Spectral gap of a quantum graph with 14 vertices and 20 wires

The wires are BC, EM of length 1; BE, CF, DF, HK, IL, JK, JN of length 2; AB, AG, AL, DG, FH, GI, IJ of length 3; AF, CD, EH, KL of length 4. The Hamiltonian is −d²/dx², with ψ continuous and outgoing slopes that add up to zero at each vertex, so λ₁ = 0. Bound the gap λ₂. How far does it fall when a wire is cut at its midpoint?

Bounds are rounded outwards (lower ones down, upper ones up). Percentages and ratios come from the printed bounds.

Cutting EM or JN disconnects the graph, so rearrangement compares it only with an interval of the same length 53 (Nicaise): λ₂ ≥ π²/2809 ≥ 0.00351.

From above, take ψ linear on each wire, with A = −2, B = −6, C = −6, D = −5, E = −6, F = −5, G = 0, H = 0, I = 7, J = 10, K = 7, L = 6, M = −6, N = 12.

wire | ℓ | ∫ψ′² | ∫ψ | ∫ψ²
AB | 3 | 16/3 | −12 | 52
AF | 4 | 9/4 | −14 | 52
AG | 3 | 4/3 | −3 | 4
AL | 3 | 64/3 | 6 | 28
BC | 1 | 0 | −6 | 36
BE | 2 | 0 | −12 | 72
CD | 4 | 1/4 | −22 | 364/3
CF | 2 | 1/2 | −11 | 182/3
DF | 2 | 0 | −10 | 50
DG | 3 | 25/3 | −15/2 | 25
EH | 4 | 9 | −12 | 48
EM | 1 | 0 | −6 | 36
FH | 3 | 25/3 | −15/2 | 25
GI | 3 | 49/3 | 21/2 | 49
HK | 2 | 49/2 | 7 | 98/3
IJ | 3 | 3 | 51/2 | 219
IL | 2 | 1/2 | 13 | 254/3
JK | 2 | 9/2 | 17 | 146
JN | 2 | 2 | 22 | 728/3
KL | 4 | 1/4 | 26 | 508/3
all | 53 | 431/4 | 4 | 4660/3

With its mean removed, λ₂ ≤ (431/4)/(4660/3 − 4²/53) = 68529/987728 ≤ 0.06939.

On all such functions, ∫ψ′² − 0.066∫ψ² has the diagonal (0.964, 1.701, 1.596, 0.8853, 1.596, 1.341, 0.802, 0.8853, 0.9907, 1.179, 1.074, 0.8853, 0.978, 0.456) and the off-diagonals −1.011 for ℓ = 1, −0.522 for ℓ = 2, −0.3663 for ℓ = 3 and −0.294 for ℓ = 4. Of its pivots 0.964, 1.56, 0.942, 0.794, 1.29, 0.145, −1.77, 1.21, 0.957, 1.04, 0.618, 0.674, 0.244, 0.027, one is negative, so these functions' gap exceeds 0.066. The rest of a general ψ vanishes at the vertices, adds its energy without a cross term, and costs at least π²/16. By Cauchy–Schwarz, 1/λ₂ ≤ 1/0.066 + 16/π², so λ₂ ≥ 0.05962. Dividing the wires into equal elements, the same two arguments give:

length | nodes | lower | upper | width/upper | time
1 | 47 | 0.06558 | 0.06603 | 0.68% | 3 ms
1/2 | 100 | 0.06564 | 0.06576 | 0.18% | 6 ms
1/4 | 206 | 0.065660 | 0.065689 | 0.044% | 30 ms
1/8 | 418 | 0.0656644 | 0.0656714 | 0.011% | 0.1 s

On a wire of length ℓ, a solution of energy k² is fixed by its end values, which allows an exact count. The number of levels below k² is Σ⌊kℓ/π⌋ plus the number of negative Gaussian pivots of the vertex matrix with diagonal Σ cot kℓ and off-diagonals −1/sin kℓ.

Here every kℓ is below π, so only the pivots count.

k | pivots, A to N | count
0.25625 | 3.71, 6.07, 3.64, 3.04, 4.97, 0.344, −13.8, 4.41, 3.64, 4.02, 2.31, 2.40, 0.897, 7.4×10⁻⁵ | 1
0.25626 | 3.71, 6.07, 3.64, 3.04, 4.97, 0.344, −13.8, 4.41, 3.64, 4.02, 2.31, 2.40, 0.897, −0.00016 | 2

The count alone gives 0.0656640 ≤ λ₂ ≤ 0.0656692, and its lower bound is 19 times the first one. The elements' best lower bound is sharper, so in all 0.0656644 ≤ λ₂ ≤ 0.0656692.

A cut only removes a constraint, so it cannot raise λ₂. The same count is repeated for each wire that lies on a loop.

cut | trial ψ at its vertices | new λ₂ ≥ | new λ₂ ≤ | change of midpoint
AL | −2, 6 | 0.042610 | 0.042611 | −35%
GI | 0, 7 | 0.042134 | 0.042135 | −36%
HK | 0, 7 | 0.029462 | 0.029463 | −55%
EH | −6, 0 | 0.048356 | 0.048357 | −26%
DG | −5, 0 | 0.048333 | 0.048334 | −26%
FH | −5, 0 | 0.047680 | 0.047681 | −27%
AB | −2, −6 | 0.052881 | 0.052882 | −19%
AF | −2, −5 | 0.061114 | 0.061115 | −6.9%
IJ | 7, 10 | 0.048498 | 0.048499 | −26%
JK | 10, 7 | 0.041594 | 0.041595 | −37%
AG | −2, 0 | 0.063157 | 0.063158 | −3.8%
CD | −6, −5 | 0.064940 | 0.064942 | −1.1%
CF | −6, −5 | 0.063621 | 0.063623 | −3.1%
IL | 7, 6 | 0.062802 | 0.062804 | −4.4%
KL | 7, 6 | 0.064372 | 0.064374 | −2.0%
BC | −6, −6 | 0.062375 | 0.062376 | −5.0%
BE | −6, −6 | 0.044355 | 0.044356 | −32%
DF | −5, −5 | 0.065601 | 0.065603 | −0.1%

Among these, the largest fall is 55%, for HK.